Consistent marginals for the spin-1 Heisenberg J₁–J₂ chain with a field along z and a Dzyaloshinskii–Moriya term

Each site n ∈ ℤ has a spin Sₙ of length 1 (ħ = 1), and

H = Σₙ [Sₙ·Sₙ₊₁ + 2 Sₙ·Sₙ₊₂ − 1.5 Sᶻₙ + SᶻₙSˣₙ₊₁ − SˣₙSᶻₙ₊₁].

Bound the ground-state energy per site, e, by requiring a cluster's density matrix to look translation invariant.

Gaps and percentages come from the printed, rounded numbers, unless stated otherwise.

On S₁S₂S₃, sharing each term equally among its copies gives

K = (1/2) (S₁·S₂ + S₂·S₃ + Sᶻ₁Sˣ₂ − Sˣ₁Sᶻ₂ + Sᶻ₂Sˣ₃ − Sˣ₂Sᶻ₃) + 2 S₁·S₃ − (1/2) (Sᶻ₁ + Sᶻ₂ + Sᶻ₃),

whose translates add up to H. The lowest of the 27 levels of K is −4.9792. So e ≥ −4.980 (bounds are verified and rounded outwards). Averaged over translations, the true state has the same reduced density matrix (marginal) on S₁S₂ and S₂S₃, and minimizing ⟨K⟩ under that condition raises the bound to −4.528. To see what matters, each row below requires one more operator to have the same mean on all its copies in the cluster. Each was picked for its gain and simplicity, from up to 13 tried at that step. Any last rows that gained almost nothing are left out.

operator | copies' means in the previous optimal density matrix | e ≥ | part of the full gain so far | lost if only this row is dropped (from unrounded values)
Sᶻₙ | −0.01, 0.88, −0.01 | −4.714 | 59% | 0.4%
(Sᶻₙ)² | 0.69, 0.88, 0.69 | −4.649 | 73% | 28%
(Sˣₙ)² | 0.67, 0.88, 0.67 | −4.545 | 96% | 24%
Sᶻₙ(Sˣₙ₊₁)² | 0.009, 0.034 | −4.543 | 97% | 0.6%
(Sˣₙ)²Sᶻₙ₊₁ | 0.027, −0.004 | −4.540 | 97% | 0.6%

The multipliers of these conditions add terms that cancel between translates. Rounded, they give the certificate

K′ = 0.5 S₁·S₂ + 0.5 S₂·S₃ + 2 S₁·S₃ − 0.6 Sᶻ₁ − 0.3 Sᶻ₂ − 0.6 Sᶻ₃ + 0.5 (Sᶻ₁Sˣ₂ − Sˣ₁Sᶻ₂) + 0.5 (Sᶻ₂Sˣ₃ − Sˣ₂Sᶻ₃) − 0.35 (Sᶻ₁)² + 0.7 (Sᶻ₂)² − 0.35 (Sᶻ₃)² − 0.35 (Sˣ₁)² + 0.7 (Sˣ₂)² − 0.35 (Sˣ₃)² − 0.15 Sᶻ₁(Sˣ₂)² + 0.15 Sᶻ₂(Sˣ₃)² + 0.15 (Sˣ₁)²Sᶻ₂ − 0.15 (Sˣ₂)²Sᶻ₃.

The lowest of the 27 levels of K′ is −4.5473. So e ≥ −4.548. The last row's −4.540 uses the multipliers before rounding, and the full −4.528 uses all the conditions, in separate certificates.

Matrix-product states of bond dimension χ give e ≤ −3.364 (χ = 2), −3.584 (χ = 4), −3.607 (χ = 8), −3.655 (χ = 16) and −3.662 (χ = 32). The best product state found has −3.111, so the correlation energy is about 0.551. The table's three lower bounds impose no condition, equal means for the terms of H, and equal marginals. The gap from the third to −3.662 is given relative to the correlation energy.

cluster | states | no condition | terms of H | marginals | gap | time
S₁S₂S₃ | 27 | −4.980 | −4.714 | −4.528 | 157% | 0.01 s
S₁…S₄ | 81 | −4.544 | −4.477 | −4.464 | 146% | 0.09 s

Hence −4.464 ≤ e ≤ −3.662. The lower bound comes from the marginals on S₁…S₄, by a separate certificate that is not printed. On S₁…S₄, operators outside H close 2% of the gap left at −4.477.

uncertified mean | optimum on 3 spins | on 4 | trial state
Sₙ·Sₙ₊₁ | −0.226 | −0.099 | −0.186
Sₙ·Sₙ₊₂ | −1.665 | −1.782 | −1.214
Sᶻₙ | 0.030 | 0.014 | 0.060
SᶻₙSˣₙ₊₁ − SˣₙSᶻₙ₊₁ | −0.927 | −0.779 | −0.960
(Sᶻₙ)² | 0.723 | 0.703 | 0.730
(Sˣₙ)² | 0.715 | 0.701 | 0.732
Sᶻₙ(Sˣₙ₊₁)² | 0.011 | 0.008 | 0.036
(Sˣₙ)²Sᶻₙ₊₁ | 0.011 | 0.008 | 0.036

The optimum has entropy 1.27 bits on S₁S₂S₃ but 2.34 on S₁S₂, a drop that no translation-invariant state can have. On S₁…S₄ the drop is 1.5 bits.

With coefficient g on O = SᶻₙSˣₙ₊₁ − SˣₙSᶻₙ₊₁, equal marginals within S₁…S₄ and freshly optimized trial states with χ ≤ 16 give:

g | e ≥ | e ≤ | product state | gap | ⟨O⟩ at the optimum | in the trial state
0.25 | −4.036 | −2.985 | −2.377 | 173% | −0.278 | −0.782
0.5 | −4.135 | −3.193 | −2.621 | 165% | −0.503 | −0.873
1 | −4.464 | −3.655 | −3.111 | 149% | −0.779 | −0.963
1.5 | −4.892 | −4.149 | −3.603 | 136% | −0.918 | −1.008
2 | −5.371 | −4.661 | −4.095 | 125% | −0.993 | −1.035